H in a trap and in an electric field of 15: a lower bound from the local energy, built term by term

An electron moves at distance r from a nucleus of charge 1 fixed at the origin. A harmonic trap of frequency 3 is centred on the origin. An electric field of 15 is parallel to z. E is the ground-state energy. In atomic units
  H = −∇²/2 + V, with V = −1/r + 15z + 9r²/2.
A large variational calculation gives E ≈ −8.60858 (computed). The task is to prove a lower bound without a basis set.

The configurations are |z| ≤ r. The lowest state is unique and has no nodes, so it is a function of r and z. With Δ = ∇²,
  |∇r|² = 1, |∇z|² = 1, ∇r·∇z = z/r, Δr = 2/r, Δz = 0.

The local energy of φ = exp(−S) is
  W = Hφ/φ = V + ΔS/2 − |∇S|²/2.
For any state ψ of this form, integration by parts gives ⟨ψ|H − W|ψ⟩ = ∫|∇ψ − ψ∇φ/φ|²/2 ≥ 0, so E ≥ inf W (Barta's inequality). Here S must be finite inside the region. It may have cusps, but no kink across a surface, which would add a delta function to W. W is concave in the coefficients of S, so optimizing them is a convex problem with one constraint for each configuration, and only a few constraints are active. Adding a multiple of f to S changes W at the rate Δf/2 − ∇S·∇f. It can raise the best bound by at most its coefficient times the sum of these rates, weighted by the active constraints' Lagrange multipliers. Limits are for ε → 0⁺. Where W diverges, the constraint is that its leading coefficient is not negative, and the rates are those of that coefficient. The rates use the printed coefficients. Multipliers and optimized values are only computed. The multipliers add up to 1, apart from those where W diverges, and negligible ones are left out. “Proved” means that W ≥ the bound, with its denominators cleared, was verified rigorously for all configurations by Bernstein subdivision. Proved bounds are rounded down, and the gaps and their percentages come from the bounds and E as printed.

Start with S = αr + βz, for which
  W = (α − 1)/r − α²/2 − β²/2 − αβz/r + 15z + 9r²/2.
With β = 3.3 and α = 3.7, E ≥ −11.1 is proved, which leaves a gap of 2.5 to the computed E.
At the optimum, the active constraints are:
  (1) r = 1.8, z = −1.8 (along −z): W = −α²/2 + αβ − β²/2 + 5α/9 − 5839/450, multiplier 0.95
  (2) r = 0.4, z = 0.4 (along +z): W = −α²/2 − αβ − β²/2 + 5α/2 + 211/50, multiplier 0.05
Constraint (1) lies on r = ℓ, z = −ℓ for some ℓ, where
  W = (α − 1)/ℓ − (α − β)²/2 − 15ℓ + 9ℓ²/2.

Each new term comes from a scan of simple ones, with constants sized from the variational wave function. Every candidate in turn is added, with all the coefficients roughly optimized, and one is picked by how much of the gap it closes, with a penalty for a long Δf. The other candidates shown are sampled afterwards, favouring those that gain, but leaving out any that beat it or nearly tie. Pairs of the candidates shown are tried too, though some may be skipped. A pair is kept only if it looks clearly better than those tried that include the term picked and have no tiny coefficient. The search also tries dropping a term that it added earlier, or changing any constant in it. These tries are reported only when they are adopted.

Round 1. About 45 candidates are tried for a term γf, including these:
  f = z/(10 + r²), Δf = 8r²z/(10 + r²)³ − 10z/(10 + r²)².
  f = z²/(3 + r²), Δf = 2/(3 + r²) − 14z²/(3 + r²)² + 8r²z²/(3 + r²)³.
  f = z³/r, Δf = 6z/r − 6z³/r³.
  f = z³/r², Δf = 6z/r² − 10z³/r⁴.
  f = 1/(10 + r − z), Δf = −2/(r(10 + r − z)²) + 4/(10 + r − z)³ − 4z/(r(10 + r − z)³).
Two more from the sample are left out, because their weighted sums of rates are unreliable.
With all the coefficients optimized again:
  f | rates at (1), (2) | weighted sum | best γ | bound
  z/(10 + r²) | 0.057, −0.69 | 0.020 | 50 | −10.20
  z²/(3 + r²) | −0.36, −1.5 | −0.42 | −14 | −9.36
  z³/r | 1.4, −5.6 | 1.1 | 0.45 | −10.64
  z³/r² | 1.5, −12 | 0.83 | 0.81 | −10.50
  1/(10 + r − z) | 0.0029, −0.025 | 0.0015 | 310 | −10.80
Keep z²/(3 + r²), so that S = αr + βz + γz²/(3 + r²).
With γ = −13.7, β = −3 and α = 1.4, E ≥ −9.38 is proved, which leaves a gap of 0.77.
At the optimum, the active constraints are:
  (1) r = 1.65, z = −1.51 (at 156° to +z): multiplier 0.992
  (2) r = 0.6, z = 0.4 (at 48° to +z): multiplier 0.008

Round 2. About 45 candidates are tried for a term δf, including these:
  f = r², Δf = 6.
  f = z²/(0.5 + r), Δf = 2/(0.5 + r) − 6z²/(r(0.5 + r)²) + 2z²/(0.5 + r)³.
  f = z/(5 + r)², Δf = 6z/(5 + r)⁴ − 8z/(r(5 + r)³).
  f = z²/(2 + r), Δf = 2/(2 + r) − 6z²/(r(2 + r)²) + 2z²/(2 + r)³.
With all the coefficients optimized again:
  f | rates at (1), (2) | weighted sum | best δ | bound
  r² | 0.77, 6.0 | 0.81 | 1.1 | −8.89
  z²/(0.5 + r) | 0.23, 3.8 | 0.26 | 3.8 | −9.09
  z/(5 + r)² | 0.0016, 0.14 | 0.0027 | 130 | −9.10
  z²/(2 + r) | 0.18, 1.8 | 0.19 | 2.6 | −9.15
Keep r², so that S = αr + βz + γz²/(3 + r²) + δr².
With δ = 1.1, γ = −1.8, β = 3.9 and α = 1.01, E ≥ −8.9 is proved, which leaves a gap of 0.29.
At the optimum, the active constraints are:
  (1) r = 1.77, z = −1.63 (at 157° to +z): multiplier 0.99
  (2) r = 0.03, z = 0.03 (along +z): multiplier 0.01
Constraint (2) lies on r = ℓ, z = ℓ for some ℓ, where
  W = (α − 1)/ℓ + 3δ + 15ℓ + 9ℓ²/2 + γ/(3 + ℓ²) − 7γℓ²/(3 + ℓ²)² + 4γℓ⁴/(3 + ℓ²)³ − (α + β + 2δℓ + 2γℓ/(3 + ℓ²) − 2γℓ³/(3 + ℓ²)²)²/2.

Round 3. About 40 candidates are tried for a term ηf, including these:
  f = 1/(1 + r − z), Δf = −2/(r(1 + r − z)²) + 4/(1 + r − z)³ − 4z/(r(1 + r − z)³).
  f = ln(0.5 + r), Δf = 2/(r(0.5 + r)) − 1/(0.5 + r)².
  f = z/(0.5 + r), Δf = 2z/(0.5 + r)³ − 4z/(r(0.5 + r)²).
One more from the sample is left out, because its weighted sum of rates is unreliable.
With all the coefficients optimized again:
  f | rates at (1), (2) | weighted sum | best η | bound
  1/(1 + r − z) | 0.065, −33 | −0.27 | −1.0 | −8.618
  ln(0.5 + r) | −0.24, 52 | 0.28 | 0.93 | −8.680
  z/(0.5 + r) | −0.028, −16 | −0.19 | −1.7 | −8.782
Keep 1/(1 + r − z), so that S = αr + βz + γz²/(3 + r²) + δr² + η/(1 + r − z).
With η = −1, δ = 1.498, γ = −0.06, β = 4.953 and α = 0, E ≥ −8.6186 is proved, which leaves a gap of 0.010.
At the optimum, the active constraints are:
  (1) r = 1.67, z = −1.57 (at 160° to +z): multiplier 0.98
  (2) r = 4.2, z = −4.2 (along −z): multiplier 0.02
  (3) r = ε, z = ε (at the origin, along +z): εW → α − η − 1, multiplier 0.037

Round 4. About 35 candidates are tried for a term ζf, including these:
  f = 1/(3 + r − z), Δf = −2/(r(3 + r − z)²) + 4/(3 + r − z)³ − 4z/(r(3 + r − z)³).
  f = z³/r².
  f = z/(2 + r), Δf = 2z/(2 + r)³ − 4z/(r(2 + r)²).
  f = z/(3 + r²), Δf = 8r²z/(3 + r²)³ − 10z/(3 + r²)².
Two more from the sample are left out, because their weighted sums of rates are unreliable.
With all the coefficients optimized again:
  f | rates at (1), (2), (3) | weighted sum | best ζ | bound
  1/(3 + r − z) | 0.0078, 0.12, −0.11 | 0.0060 | 1.2 | −8.6127
  z³/r² | −0.35, 8.1, −2 | −0.26 | −0.0087 | −8.6172
  z/(2 + r) | 0.013, 0.43, 0 | 0.021 | 0.24 | −8.6155
  z/(3 + r²) | 0.048, −0.25, 0 | 0.042 | 0.18 | −8.6135
Keep 1/(3 + r − z), so that S = αr + βz + γz²/(3 + r²) + δr² + η/(1 + r − z) + ζ/(3 + r − z).
With ζ = 1.2, η = −1.08, δ = 1.493, γ = −0.007, β = 4.9576 and α = 0.0534, E ≥ −8.6129 is proved, which leaves a gap of 0.0043.
At the optimum, the active constraints are:
  (1) r = 1.4, z = −1.18 (at 147° to +z): multiplier 0.42
  (2) r = 1.63, z = −1.63 (along −z): multiplier 0.38
  (3) r = 2.54, z = −2.54 (along −z): multiplier 0.2
  (4) r = ε, z = ε (at the origin, along +z): εW → α − ζ/9 − η − 1, multiplier 0.011

Round 5. Try other constants in the term 1/(1 + r − z), written as 1/(k + r − z):
  k = 0.2: −8.6100
  k = 0.5: −8.6096
Keep k = 0.5, so that S = αr + βz + γz²/(3 + r²) + δr² + η/(0.5 + r − z) + ζ/(3 + r − z).
With ζ = −0.94, η = −0.307, δ = 1.4979, γ = −0.004, β = 4.9788 and α = 0.02226, E ≥ −8.60965 is proved, which leaves a gap of 0.0011.
At the optimum, the active constraints are:
  (1) r = 1.4, z = −1.2 (at 149° to +z): multiplier 0.458
  (2) r = 1.73, z = −1.73 (along −z): multiplier 0.4
  (3) r = 2.7, z = −2.7 (along −z): multiplier 0.14
  (4) r = 0.17, z = −0.17 (along −z): multiplier 0.002

Round 6. About 25 candidates are tried for a term κf, including these:
  f = z², Δf = 2.
  f = z/(0.5 + r).
  f = z/(1 + r²), Δf = 8r²z/(1 + r²)³ − 10z/(1 + r²)².
  f = z³/r.
With all the coefficients optimized again:
  f | rates at (1), (2), (3), (4) | weighted sum | best κ | bound
  z² | 4.0, −0.070, −16, 2.2 | −0.43 | −0.0021 | −8.60880
  z/(0.5 + r) | −0.38, 0.28, 0.27, 0.093 | −0.024 | −0.019 | −8.60931
  z/(1 + r²) | −0.125, 0.179, −0.232, −2.34 | −0.023 | −0.015 | −8.60942
  z³/r | −4.6, 1.1, 17, −1.2 | 0.71 | 0.0013 | −8.60899
Keep z², so that S = αr + βz + γz²/(3 + r²) + δr² + η/(0.5 + r − z) + ζ/(3 + r − z) + κz².
With κ = −0.0021, ζ = −0.72, η = −0.3213, δ = 1.4986, γ = 0.0032, β = 4.9722 and α = 0.02702, E ≥ −8.60882 is proved, which leaves a gap of 0.00024.

In all, S = 0.02702r + 4.9722z + 0.0032z²/(3 + r²) + 1.4986r² − 0.3213/(0.5 + r − z) − 0.72/(3 + r − z) − 0.0021z²
gives E ≥ −8.60882. The gap is 0.0096% of the first one. Optimized, all the terms give −8.60880, and leaving out one that was added earlier would give:
  without z²/(3 + r²): −8.60889
  without r²: −8.96
  without 1/(0.5 + r − z): −8.680
  without 1/(3 + r − z): −8.60944